11 repelling beads joined by 10 springs into a tree

Classical beads a to k move in three dimensions. Each of the springs ab, bc, cd, cj, ck, de, ef, eg, eh, ei has the energy r²/2, and each of the 55 pairs of beads adds 1/r, r being their distance. Springs can cross. Enclose the lowest energy E₀.

Bounds are rounded outwards (lower ones down, upper ones up), the best c down, and energies in other dimensions up. Unless stated otherwise, gaps come from the printed bounds.

For any w > 0, 1/r ≥ m(w) − wr²/2 with m = (3/2)w^(1/3), and equality at w = 1/r³. Giving each pair a weight w leaves Σ m(w) plus a quadratic form in the positions, with the matrix Ω = L − L(w), where L is the springs' graph Laplacian and L(w) that of the weights. So Ω ⪰ 0 proves E₀ ≥ Σ m(w).

Equal weights. The degrees are 1, 2, 4, 2, 5, 1, 1, 1, 1, 1, 1, and det(λ − L) = λ(λ − 1)⁴(λ⁶ − 16λ⁵ + 92λ⁴ − 232λ³ + 256λ² − 104λ + 11). Its lowest nonzero root, 0.16057, must cover the eigenvalue 11w of L(w), so w = 0.01459 (rounded down) and E₀ ≥ 20.15.

Paths. There are 10, 18, 10, 13, 4 pairs at graph distances D = 1, 2, 3, 4, 5. Try w = c/D³. By Cauchy–Schwarz a pair's r² is at most D times the sum of r² along a shortest path, so it loads each spring there by c/D², shared equally among such paths. The loads, divided by c, are
de: 1 + 5/4 + 7/9 + 13/16 + 4/25 = 4.0003
cd: 1 + 4/4 + 8/9 + 13/16 + 4/25 = 3.8614
bc: 1 + 4/4 + 4/9 + 5/16 + 4/25 = 2.9169
ef eg eh ei: 1 + 4/4 + 1/9 + 3/16 + 1/25 = 2.3386
cj ck: 1 + 3/4 + 2/9 + 4/16 = 2.2222
ab: 1 + 1/4 + 3/9 + 1/16 + 4/25 = 1.8058
Loads up to 1 keep Ω ⪰ 0, so c ≈ 0.2500. The unrounded c gives m ≈ 0.9449, 0.4725, 0.3150, 0.2362, 0.1890 and E₀ ≥ 24.93. Testing Ω directly allows c = 0.3376, for 27.55.

Free weights. E is convex in the Gram matrix of the beads, so its minimum in 10 dimensions is easy to find, and its unrounded distances give the best w, here rounded down.
pairs | D | r | w | m | r in 3D
ab | 1 | 1.193 | 0.589 | 1.2574 | 1.19
bc | 1 | 1.526 | 0.281 | 0.9825 | 1.53
cd | 1 | 1.757 | 0.184 | 0.8532 | 1.76
cj ck | 1 | 1.274 | 0.483 | 1.1769 | 1.27
de | 1 | 1.812 | 0.168 | 0.8277 | 1.82
ef eg eh ei | 1 | 1.342 | 0.414 | 1.1180 | 1.34–1.36
ac | 2 | 2.717 | 0.0498 | 0.5519 | 2.72
bd | 2 | 3.030 | 0.0359 | 0.4948 | 3.03
bj bk | 2 | 2.103 | 0.107 | 0.7121 | 2.10
ce | 2 | 3.569 | 0.022 | 0.4203 | 3.58
df dg dh di | 2 | 2.648 | 0.0538 | 0.5663 | 2.55–2.75
dj dk | 2 | 2.515 | 0.0628 | 0.5962 | 2.52
fg fh fi gh gi hi | 2 | 2.011 | 0.123 | 0.7460 | 1.77–2.57
jk | 2 | 1.963 | 0.132 | 0.7637 | 1.96
ad | 3 | 4.166 | 0.0138 | 0.3598 | 4.17
aj ak | 3 | 3.118 | 0.0329 | 0.4806 | 3.11
be | 3 | 4.773 | 0.00919 | 0.3142 | 4.78
cf cg ch ci | 3 | 4.282 | 0.0127 | 0.3500 | 4.16–4.41
ej ek | 3 | 4.194 | 0.0135 | 0.3572 | 4.20
ae | 4 | 5.851 | 0.00499 | 0.2563 | 5.86
bf bg bh bi | 4 | 5.436 | 0.00622 | 0.2759 | 5.32–5.78
fj fk gj gk hj hk ij ik | 4 | 4.865 | 0.00868 | 0.3083 | 4.48–5.15
af ag ah ai | 5 | 6.478 | 0.00367 | 0.2314 | 6.28–6.93
Ω has the diagonal 0.262, 0.846, 2.446, 1.258, 3.113, 0.123, 0.123, 0.123, 0.123, 0.134, 0.134, and exact elimination finds only the positive pivots 0.262, 0.201, 0.395, 0.218, 0.750, 0.0002, 0.0002, 0.0002, 0.0002, 0.001. So E₀ ≥ 30.83. Weights of 14 digits (0.01 s) give 30.84, and with the best of 150 descents in 3D,
30.84 ≤ E₀ ≤ 30.98.

Relative to the upper bound, the gap is 35% with equal weights, 20% with paths, 11% with the best c and 0.45% with free weights. The relaxed optimum spans 6 dimensions (numerically), with Σx² = 60.8, 4.46, 2.02, 2.02, 2.02, 1.93 along its principal axes. The trial has Σx² = 61.0, 7.18, 5.21. Of the gap, from unrounded values, under 0.1% is the quadratic form Ω, and the tangents lose over 99.9%, led by the rows of fg (89.0%), fj (5.1%) and df (2.6%). The best energies found in 1D (38.03) and in 2D (31.47) obey the same bound.